Power iteration with two-sided bounds for the transverse-field Ising model on a graph of five sites and seven bonds

The bonds ⟨ij⟩ are 1–2, 1–3, 1–4, 2–5, 3–4, 3–5, 4–5. With Pauli matrices, H = Σ J ZᵢZⱼ − Σ h Xᵢ. Enclose the lowest eigenvalue E₀ for
  (a) J = −1; h = 4
  (b) J = −1; h = 1 on site 2 and 4 elsewhere
  (c) J = 1; h = 3

Bounds are rounded outwards (lower ones down, upper ones up). Percentages come from the rounded numbers as printed.

(a) No off-diagonal element is positive, so by Perron–Frobenius some ground state is nonnegative and has every symmetry. Up to the site permutations (1 5) and (3 4), and flipping all spins, the amplitudes (with their weights) are ψ₁ on ↑↑↑↑↑ (2), ψ₂ on ↓↑↑↑↑ (4), ψ₃ on ↑↓↑↑↑ (2), ψ₄ on ↑↑↓↑↑ (4), ψ₅ on ↓↓↑↑↑ (4), ψ₆ on ↓↑↓↑↑ (8), ψ₇ on ↓↑↑↑↓ (2), ψ₈ on ↑↓↓↑↑ (4), ψ₉ on ↑↑↓↓↑ (2). The weight w counts the configurations that share an amplitude. H is symmetric for the squared norm Σ wψ², and ⟨H⟩ = Σ wψ(Hψ)/Σ wψ². On the amplitudes, H acts as
  (Hψ)₁ = −7ψ₁ − 8ψ₂ − 4ψ₃ − 8ψ₄
  (Hψ)₂ = −4ψ₁ − ψ₂ − 4ψ₅ − 8ψ₆ − 4ψ₇
  (Hψ)₃ = −4ψ₁ − 3ψ₃ − 8ψ₅ − 8ψ₈
  (Hψ)₄ = −4ψ₁ − ψ₄ − 8ψ₆ − 4ψ₈ − 4ψ₉
  (Hψ)₅ = −4ψ₂ − 4ψ₃ − ψ₅ − 8ψ₆ − 4ψ₉
  (Hψ)₆ = −4ψ₂ − 4ψ₄ − 4ψ₅ − 3ψ₆ − 4ψ₈
  (Hψ)₇ = −8ψ₂ + 5ψ₇ − 8ψ₈ − 4ψ₉
  (Hψ)₈ = −4ψ₃ − 4ψ₄ − 8ψ₆ − 4ψ₇ + 3ψ₈
  (Hψ)₉ = −8ψ₄ − 8ψ₅ − 4ψ₇ + ψ₉

For any positive ψ, E₀ lies between the least and the greatest ratio Hψ/ψ (Collatz–Wielandt), taken entry by entry. A well-chosen constant minus H amplifies the ground state. Apply −1 − H repeatedly, removing common factors. Each row gives valid bounds, rounded outwards, with the first entry that sets each, and the best are kept:
ψ | Hψ | least ratio | greatest ratio
(1, 1, 1, 1, 1, 1, 1, 1, 1) | (−27, −21, −23, −21, −21, −19, −15, −17, −19) | −27.0000 (ψ₁) | −15.0000 (ψ₇)
(13, 10, 11, 10, 10, 9, 7, 8, 9) | (−295, −202, −229, −202, −202, −179, −145, −160, −179) | −22.6924 (ψ₁) | −19.8888 (ψ₆)
(141, 96, 109, 96, 96, 85, 69, 76, 85) | (−2959, −2000, −2267, −1984, −1936, −1711, −1371, −1548, −1727) | −20.9859 (ψ₁) | −19.8695 (ψ₇)
The last ψ has ⟨H⟩ = (−834438 − 768000 − 494206 − 761856 − 743424 − 1163480 − 189198 − 470592 − 293590)/(39762 + 36864 + 23762 + 36864 + 36864 + 57800 + 9522 + 23104 + 14450) ≤ −20.4980.

Hence −20.9859 ≤ E₀ ≤ −20.4980, a gap of 3.6% of the trial energy's depth below the best unsymmetrized configuration (at −7). Numerically (uncertified) E₀ ≈ −20.5064, so the lower bound has 98% of the slack.

(b) Now
  (Hψ)₁ = −7ψ₁ − 8ψ₂ − ψ₃ − 8ψ₄
  (Hψ)₂ = −4ψ₁ − ψ₂ − ψ₅ − 8ψ₆ − 4ψ₇
  (Hψ)₃ = −ψ₁ − 3ψ₃ − 8ψ₅ − 8ψ₈
  (Hψ)₄ = −4ψ₁ − ψ₄ − 8ψ₆ − ψ₈ − 4ψ₉
  (Hψ)₅ = −ψ₂ − 4ψ₃ − ψ₅ − 8ψ₆ − 4ψ₉
  (Hψ)₆ = −4ψ₂ − 4ψ₄ − 4ψ₅ − 4ψ₈
  (Hψ)₇ = −8ψ₂ + 5ψ₇ − 8ψ₈ − ψ₉
  (Hψ)₈ = −4ψ₃ − ψ₄ − 8ψ₆ − 4ψ₇ + 3ψ₈
  (Hψ)₉ = −8ψ₄ − 8ψ₅ − ψ₇ + ψ₉

Apply −H repeatedly:
ψ | Hψ | least ratio | greatest ratio
(1, 1, 1, 1, 1, 1, 1, 1, 1) | (−24, −18, −20, −18, −18, −16, −12, −14, −16) | −24.0000 (ψ₁) | −12.0000 (ψ₇)
(12, 9, 10, 9, 9, 8, 6, 7, 8) | (−238, −154, −170, −160, −154, −136, −106, −116, −142) | −19.8334 (ψ₁) | −16.5714 (ψ₈)
(119, 77, 85, 80, 77, 68, 53, 58, 71) | (−2174, −1386, −1454, −1442, −1322, −1168, −886, −1002, −1238) | −18.2690 (ψ₁) | −16.7169 (ψ₇)
The last ψ has ⟨H⟩ = (−517412 − 426888 − 247180 − 461440 − 407176 − 635392 − 93916 − 232464 − 175796)/(28322 + 23716 + 14450 + 25600 + 23716 + 36992 + 5618 + 13456 + 10082) ≤ −17.5742.

Hence −18.2690 ≤ E₀ ≤ −17.5742, a gap of 6.6% of the trial energy's depth below the best unsymmetrized configuration (at −7). Numerically E₀ ≈ −17.6004, so the lower bound has 96% of the slack.

(c) Now
  (Hψ)₁ = 7ψ₁ − 6ψ₂ − 3ψ₃ − 6ψ₄
  (Hψ)₂ = −3ψ₁ + ψ₂ − 3ψ₅ − 6ψ₆ − 3ψ₇
  (Hψ)₃ = −3ψ₁ + 3ψ₃ − 6ψ₅ − 6ψ₈
  (Hψ)₄ = −3ψ₁ + ψ₄ − 6ψ₆ − 3ψ₈ − 3ψ₉
  (Hψ)₅ = −3ψ₂ − 3ψ₃ + ψ₅ − 6ψ₆ − 3ψ₉
  (Hψ)₆ = −3ψ₂ − 3ψ₄ − 3ψ₅ − 4ψ₆ − 3ψ₈
  (Hψ)₇ = −6ψ₂ − 5ψ₇ − 6ψ₈ − 3ψ₉
  (Hψ)₈ = −3ψ₃ − 3ψ₄ − 6ψ₆ − 3ψ₇ − 3ψ₈
  (Hψ)₉ = −6ψ₄ − 6ψ₅ − 3ψ₇ − ψ₉

Apply 3 − H repeatedly:
ψ | Hψ | least ratio | greatest ratio
(1, 1, 1, 1, 1, 1, 1, 1, 1) | (−8, −14, −12, −14, −14, −16, −20, −18, −16) | −20.0000 (ψ₇) | −8.0000 (ψ₁)
(11, 17, 15, 17, 17, 19, 23, 21, 19) | (−172, −250, −216, −250, −250, −292, −400, −342, −292) | −17.3914 (ψ₇) | −14.4000 (ψ₃)
(205, 301, 261, 301, 301, 349, 469, 405, 349) | (−2960, −4718, −4068, −4670, −4526, −5320, −7628, −6402, −5368) | −16.2644 (ψ₇) | −14.4390 (ψ₁)
The last ψ has ⟨H⟩ = −56216160/3621536 ≤ −15.5227.

Hence −16.2644 ≤ E₀ ≤ −15.5227, a gap of 7.0% of the trial energy's depth below the best unsymmetrized configuration (at −5). Numerically E₀ ≈ −15.5376, so the lower bound has 98% of the slack.